Certifying the spin gap of a six-site cluster with 12 bonds in the Hubbard model

The six sites have one orbital each, and the 12 bonds are 1–2–3–4, 1–3, 1–4, 1–5, 1–6, 2–4, 2–5, 2–6, 3–5 and 3–6. The Hamiltonian is H = −t Σ hᵢⱼ + U Σ nᵢ↑nᵢ↓, where hᵢⱼ = Σσ (c†ᵢσ cⱼσ + h.c.) hops along a bond. Here t = 1 and U = 2, so energies are in units of t.

For eight electrons in this finite lattice model, E(S) is the lowest energy with total spin S. Which spin lies lowest, and by how much?

Bounds are rounded outwards (lower ones down, upper ones up). Gaps and percentages come from the rounded numbers.

The one-electron levels are −4.162, 0 (twice), 1 (twice) and 2.162, so eight free electrons leave an open shell, with two in the two orbitals at 1. That level is spanned by |1⟩ − |2⟩ and |1⟩ − |3⟩.

S | multiplets | free electrons | E(S) ≤ (numerical eigenvector)
0 | 105 | −6.32 | −1.218
1 | 105 | −6.32 | −1.661
2 | 15 | −4.16 | −0.162

The trial states suggest Δ = E(0) − E(1) ≈ 0.443, but a positive lower bound on Δ needs a lower bound on E(0) above −1.661. We minimize ⟨H⟩ over moments for which ⟨A†B⟩ is a positive semidefinite matrix, and verify the dual solution in interval arithmetic. The sector enters as ⟨A†Z⟩ = 0 for Z = Σnᵢ − 8 and the total Sᶻ − S and S⁺, which annihilate a multiplet's top state. Operators that lead to an impossible sector are set to annihilate the state. Moments are averaged over the 36 permutations of the sites that preserve H. Rung 0 draws A and B from 1, cᵢσ, nᵢ, nᵢ↑nᵢ↓, cᵢ↑cᵢ↓ and the spins Sᵢ, and each later rung adds a family, all together with adjoints, spin-rotated images and i ↔ j.

rung | added | moments | seconds | E(0) ≥ | E(1) ≥ | Δ ≥ | Δ ≤
0 | – | 23 and 39 | 0.06 | −2.325 | −2.325 | −0.664 | 1.107
1 | nᵢ↓cᵢ↑ on the 6 sites | 30 and 53 | 0.06 | −1.969 | −1.739 | −0.308 | 0.521
2 | Sᶻᵢcⱼ↑ + S⁻ᵢcⱼ↓ on the 12 bonds | 55 and 109 | 0.1 | −1.533 | −1.675 | 0.128 | 0.457
3 | Sᶻᵢcₖ↑ + S⁻ᵢcₖ↓ on the 3 pairs i, k two bonds apart | 64 and 131 | 0.2 | −1.510 | −1.666 | 0.151 | 0.448
4 | c†ᵢσ cⱼσ′ and cᵢσ cⱼσ′ on the 12 bonds | 78 and 161 | 0.5 | −1.302 | −1.662 | 0.359 | 0.444
5 | c†ⱼ↓cᵢ↑cᵢ↓ on the 12 bonds | 98 and 209 | 0.6 | −1.266 | −1.662 | 0.395 | 0.444
6 | nᵢcⱼ↑ on the 12 bonds | 130 and 272 | 0.8 | −1.239 | −1.662 | 0.422 | 0.444

Rung 2 is the first to prove Δ > 0, and the last bracket is 5.0% as wide as the expected gap. For the other spins, a certified diagonalization gives E(2) ≥ −0.163. So the ground state is a triplet, and these bounds put every other spin at least 0.422 higher. Here the sectors are small enough for verified Cholesky factorizations of H − E. With the numerical eigenvectors they give −1.2184 ≤ E(0) ≤ −1.2183 and −1.6612 ≤ E(1) ≤ −1.6611, so 0.4427 ≤ Δ ≤ 0.4429. The differences of each rung's two lower bounds, −0.230, 0.142, 0.156, 0.360, 0.396 and 0.423 from rung 1 on, are only estimates, and rung 1 has the sign opposite to the trial states'.

Fixing Sᶻ = 0 alone could never prove this order, since the triplet has such a component too. At rung 6 the bound with no condition on the spin is −1.662, against −1.239 for S = 0.

Some uncertified moments at rung 6, beside the symmetry-averaged trial states', are:

moment | S = 0, optimum | S = 0, trial | S = 1, optimum | S = 1, trial
⟨Sᶻ₁⟩ | 0.000 | 0.000 | 0.347 | 0.347
⟨Sᶻ₄⟩ | 0.000 | 0.000 | −0.013 | −0.013
⟨h₁₂⟩ | 0.282 | 0.280 | 0.259 | 0.259
⟨h₁₄⟩ | 0.572 | 0.576 | 0.601 | 0.601
electrons per orbital at −4.162 | 1.975 | 1.974 | 1.989 | 1.989
electrons per orbital at 0.000 | 1.976 | 1.984 | 1.984 | 1.984
electrons per orbital at 1.000 | 0.972 | 0.971 | 1.000 | 1.000
electrons per orbital at 2.162 | 0.129 | 0.115 | 0.044 | 0.044

For other values of U the first rungs give these lower bounds on Δ.

U | E(1) ≤ | E(0) ≤ | difference | rung 1 | rung 2 | rung 3 | rung 4 | rung 5 | rung 6
−8 | −28.365 | −34.383 | −6.018 | −6.590 | −6.405 | −6.396 | −6.171 | −6.091 | −6.031
−2 | −11.327 | −12.699 | −1.372 | −1.663 | −1.541 | −1.531 | −1.407 | −1.384 | −1.374
1 | −3.955 | −3.687 | 0.268 | −0.159 | 0.087 | 0.101 | 0.249 | 0.257 | 0.264
4 | 2.756 | 3.407 | 0.651 | −0.536 | 0.110 | 0.139 | 0.325 | 0.368 | 0.468
8 | 11.203 | 11.988 | 0.785 | −0.790 | −0.026 | 0.012 | 0.123 | 0.170 | 0.216
16 | 27.549 | 28.161 | 0.612 | −0.987 | −0.185 | −0.157 | −0.086 | −0.035 | −0.008